Bottom of the lowest band, from local energies, in a body-centred tetragonal lattice with space group I4mm

A particle in the infinite continuum has H = −∇² + V, where

V = −C₁ + 0.8 C₂
C₁ = sin 2z
C₂ = cos x cos z + cos y cos z

The coordinates are the phases bᵢ·r of the conventional cell's reciprocal basis, so ∇² = ∂x² + ∂y² + 0.25∂z², with energies in units of ħ²b₁²/2m. Reciprocal vectors G = (h, j, l) have integer entries with h + j + l even, and |G|² = h² + j² + 0.25l². Bound the least energy E₀, which is measured from V's mean.

Bounds are rounded outwards (lower ones down, upper ones up). Percentages come from the printed numbers.

Term by term V ≥ −(1×1 + 0.8×2) = −2.6, and subdividing the cell proves V ≥ v = −2.26. To improve on E₀ ≥ −2.26, write H = (∇ + ∇S)†·(∇ + ∇S) + ε, with S real and periodic. Here ε = V + ∇²S − |∇S|² is the local energy of exp(−S). The first term is nonnegative and annihilates exp(−S), so min ε ≤ E₀ ≤ max ε (Barta).

Build S from C₁ and C₂. Each symmetrized wave C below has −∇²C = tC, so its coefficient in ∇Cᵢ·∇Cⱼ is that in CᵢCⱼ times (tᵢ + tⱼ − t)/2.

wave | t | size at most
C₁ | 1 | 1
C₂ | 1.25 | 2
C₃ = cos 2z | 1 | 1
C₄ = cos x sin z + cos y sin z | 1.25 | 2
C₅ = cos x cos y | 2 | 1
C₆ = cos x cos y cos 2z | 3 | 1
C₇ = cos x sin 3z + cos y sin 3z | 3.25 | 2
C₈ = cos 2x + cos 2y | 4 | 2
C₉ = cos 4z | 4 | 1
C₁₀ = cos 2x cos 2z + cos 2y cos 2z | 5 | 2

C₁² = 1/2 − (1/2) C₉, so |∇C₁|² = 1/2 + (1/2) C₉
C₁C₂ = (1/2) C₄ + (1/2) C₇, so ∇C₁·∇C₂ = (1/4) C₄ − (1/4) C₇
C₂² = 1/2 + (1/2) C₃ + C₅ + C₆ + (1/4) C₈ + (1/4) C₁₀, so |∇C₂|² = 5/8 + (3/8) C₃ + (1/4) C₅ − (1/4) C₆ − (3/16) C₈ − (5/16) C₁₀

For S = s₁C₁ + s₂C₂, ε has mean −0.5 s₁² − 0.625 s₂², and its terms include C₁ times −1 − s₁ and C₂ times 0.8 − 1.25 s₂.

The coefficients −1 and 0.64 would make ∇²S cancel V. Tuned for a term-by-term estimate, S = 0.5 C₂ gives
ε = −0.15625 − C₁ + 0.175 C₂ − 0.09375 C₃ − 0.0625 C₅ + 0.0625 C₆ + 0.046875 C₈ + 0.078125 C₁₀.
The waves add up to at most 1.8188 in size, so E₀ ≥ −1.976.

Tuned for the true minimum, S = −0.53 C₁ + 0.34 C₂ gives
ε = −0.2127 − 0.47 C₁ + 0.375 C₂ − 0.04335 C₃ + 0.0901 C₄ − 0.0289 C₅ + 0.0289 C₆ − 0.0901 C₇ + 0.021675 C₈ − 0.14045 C₉ + 0.036125 C₁₀.
At (0, 0, π), ε ≈ −1.031, and subdivision proves −1.099 ≤ ε ≤ 1.06 everywhere.

Since min ε is concave in S, it can be maximized numerically, and then proved by subdivision. The listed waves join S in order of their terms' sizes in the last ε above. The shortfall is measured from the upper end of −0.6537 ≤ E₀ ≤ −0.6536, which Ritz's method and a Schur complement give in 844 fully symmetric functions (the ground state is positive, so it has that symmetry).

waves in S | rounded coefficients of C₁, C₂ | E₀ ≥ | relative shortfall | time
C₁ and C₂ | −0.53, 0.34 | −1.099 | 68% | 58 ms
+ C₄, C₇ | −0.45, 0.41 | −0.929 | 42% | 0.1 s
+ C₃, C₉, C₁₀ | −0.69, 0.50 | −0.792 | 21% | 1.1 s
+ C₅, C₆, C₈ | −0.65, 0.51 | −0.743 | 14% | 3.5 s
+ 10 more from the previous row's ε | −0.73, 0.56 | −0.697 | 6.6% | 0.9 s
+ 20 more from the previous row's ε | −0.76, 0.58 | −0.680 | 4.0% | 1.3 s

Second-order perturbation theory gives −1²×(1/2)/1 − 0.8²×(1/2)/1.25 ≈ −0.7560, which is provably too low, by about 16% of |E₀|.

Scale V by λ, and compare the first row's bound and relative shortfall with those of the Schur complement on the 5 functions of least t, which lowers λV among the rest to a floor proved afresh for each λ. Barta's bounds use the unrounded coefficients.

λ | E₀ at most | floor of λV | rounded coefficients in S | Barta | Schur
0.25 | −0.04674 | −0.564 | −0.17, 0.17 | −0.1307 (180%) | −0.04688 (0.30%)
1 | −0.6536 | −2.26 | −0.53, 0.34 | −1.099 (68%) | −0.806 (23%)
4 | −5.36 | −9.03 | −1.2, 0.82 | −6.31 (18%) | −8.34 (56%)
16 | −28.5 | −36.1 | −2.4, 1.8 | −30.2 (6.0%) | −40.4 (42%)

Barta's bound is the higher only at λ = 4 and 16.